Bounds on the spin states of a linear bridge between two t₂g¹ ions

The cluster has eight orbitals and six electrons, with model parameters in eV:
- ions A and B: orbitals xz, yz and xy at ε = −0.2, with xz raised by 0.3; U = 4, J = 0.6
- ligand L: orbitals x and y at ε = 0; no interaction
Each atom has Σ εᵢnᵢ + U Σ nᵢ↑nᵢ↓, plus Kanamori's (U − 5J/2)nᵢnⱼ − 2J Sᵢ·Sⱼ + J(c†ᵢ↑c†ᵢ↓cⱼ↓cⱼ↑ + h.c.) for each pair of its orbitals. The hopping −t Σσ (c†ᵢσ cⱼσ + h.c.) has t = 0.7 for A(xz)–L(x), A(yz)–L(y), B(xz)–L(x) and B(yz)–L(y).

E(S) is this finite model's lowest energy with total spin S, measured from −0.4 eV, the rounded minimum without hopping. Which spin is lowest, and how much of the Hilbert space does a proof need?

Bounds are rounded outwards (lower ones down, upper ones up, after a tiny safety margin that can shift even round values). Unless stated otherwise, differences and percentages come from the printed numbers.

Write n(s) for an atom with n electrons and spin s. The atomic multiplets used below are
- A and B: 1(1/2) at −0.2; 2(1) at 1.8 and 2.1; 2(0) at 3 and 3.3; 3(3/2) at 6.3; 3(1/2) at 8.029 and 8.1
- L: 0 for any filling

Sort the states of spin S into classes by the multiplet on each atom, merging classes that differ by a symmetry of the bond pattern. If a state's parts have lengths xₖ, then ⟨H⟩ ≥ Σ fₖxₖ² − 2Σ τₖₗxₖxₗ, where fₖ is class k's atomic energy and τₖₗ, for l < k, is the norm of the hopping between two classes. So this comparison matrix's lowest eigenvalue bounds E(S) from below. H also conserves the parity of the electron count in each of {A(xz), L(x), B(xz)}, {A(yz), L(y), B(yz)}, A(xy) and B(xy), so each parity sector can have its own matrix, and E(S) is at least the least of their bounds. Numerically a lowest state lies in (even, even, odd, odd) for S = 0 and 1. There the matrix has 47 classes for S = 0 and 55 classes for S = 1, of which the table lists the main ones.

class | A L B | f | τ to earlier rows, S = 0 | τ to earlier rows, S = 1 | x² at the bound, S = 0 | true weight
1 | 1(1/2) 4(0) 1(1/2) | 0 | – | – | 0.612 | 0.641
2 | 2(1) 3(1/2) 1(1/2) | 2 | 1.21 to 1 | 1.21 to 1 | 0.154 | 0.149
3 | 2(1) 3(1/2) 1(1/2) | 2.3 | 1.21 to 1 | 1.21 to 1 | 0.127 | 0.122
4 | 2(0) 3(1/2) 1(1/2) | 3.2 | 0.700 to 1 | 0.700 to 1 | 0.026 | 0.023
5 | 2(0) 3(1/2) 1(1/2) | 3.5 | 0.700 to 1 | 0.700 to 1 | 0.022 | 0.020
6 | 2(1) 2(0) 2(1) | 4 | 0.990 to 2 | 0.990 to 2 | 0.007 | 0.006
7 | 2(1) 2(0) 2(1) | 4.3 | 0.495 to 2, 0.495 to 3 | 0.495 to 2, 0.495 to 3 | 0.006 | 0.005
8 | 2(1) 2(1) 2(1) | 4.3 | 0.700 to 2, 0.700 to 3 | 0.857 to 2, 0.857 to 3 | 0.011 | 0.010
9 | 2(1) 2(0) 2(1) | 4.6 | 0.990 to 3 | 0.990 to 3 | 0.005 | 0.004
10 | 2(1) 2(0) 2(0) | 5.2 | no such state | 0.700 to 2, 0.700 to 4 | – | –
11 | 3(3/2) 2(1) 1(1/2) | 6.5 | 0.808 to 2, 0.808 to 3 | 0.808 to 2, 0.808 to 3 | 0.007 | 0.006
12 | 3(1/2) 2(0) 1(1/2) | 8.229 | 0.729 to 2, 0.451 to 3, 0.421 to 4, 0.260 to 5 | 0.729 to 2, 0.451 to 3, 0.421 to 4, 0.260 to 5 | 0.004 | 0.002
13 | 3(1/2) 2(0) 1(1/2) | 8.3 | 0.495 to 2, 0.495 to 3, 0.495 to 4, 0.495 to 5 | 0.495 to 2, 0.495 to 3, 0.495 to 4, 0.495 to 5 | 0.003 | 0.002
14 | 3(1/2) 2(1) 1(1/2) | 8.3 | 0.286 to 2, 0.286 to 3, 0.857 to 4, 0.857 to 5 | 0.572 to 2, 0.572 to 3, 0.857 to 4, 0.857 to 5 | 0.003 | 0.001
the rest | … | … | … | … | 0.013 | 0.009

With their entries unrounded, the whole matrices' lowest eigenvalues are at least −1.4369 and −1.6065. Next, keep all states below a cut in f. Alone they give an upper bound. Keeping their coupling to the rest, whose own block is replaced by floors from its comparison matrix, gives a lower bound. For S = 0 the cuts keep 9, 45, 195, 548 and 856 of 1176 states. The last row is a verified diagonalization, and the others took 23 s in all.

method | E(0) | E(1)
classes by charge alone | ≥ −1.7770 | ≥ −1.8285
classes by multiplet | ≥ −2.1914 | ≥ −2.8018
classes by multiplet and parity | ≥ −1.4369 | ≥ −1.6065
cut at 1 eV | [−1.437, 0.001] | [−1.607, 0.001]
cut at 3 eV | [−1.437, −0.950] | [−1.570, −0.950]
cut at 6 eV | [−1.395, −1.245] | [−1.412, −1.248]
cut at 10 eV | [−1.3703, −1.3573] | [−1.3674, −1.3529]
cut at 16 eV | [−1.3683, −1.3668] | [−1.3652, −1.3637]
all states | [−1.36830, −1.36829] | [−1.36514, −1.36513]

For S = 0 the multiplet bound in the sector shown misses the last row's upper end by 0.06861 eV, or 5.0% of |E(0)|, which measures the gain from hopping. Making the true state's couplings between classes all negative accounts for 2% of the unrounded slack; that part is interference around loops of classes. Finer classes needn't help: for S = 0 and 1, splitting the charge classes by multiplet lowers the bound. The ground state is a singlet, as the same diagonalization puts the spins not shown at or above 1.090 eV, and the triplet is 3.15 to 3.17 meV higher. Given its upper bound, the rows down to the cut at 10 eV already exclude the other spin shown. Comparing the bounds by multiplet and parity with each other would wrongly favour S = 1.

With every hopping scaled, the bound by multiplet and parity and a Lanczos vector give these brackets.

factor | E(0) | E(1) | width/|E(0)|
0.25 | [−0.10288, −0.10240] | [−0.1041, −0.1023] | 0.47%
0.5 | [−0.3977, −0.3910] | [−0.415, −0.390] | 1.7%
1.5 | [−2.889, −2.669] | [−3.538, −2.662] | 8.2%
2 | [−4.606, −4.154] | [−5.914, −4.143] | 11%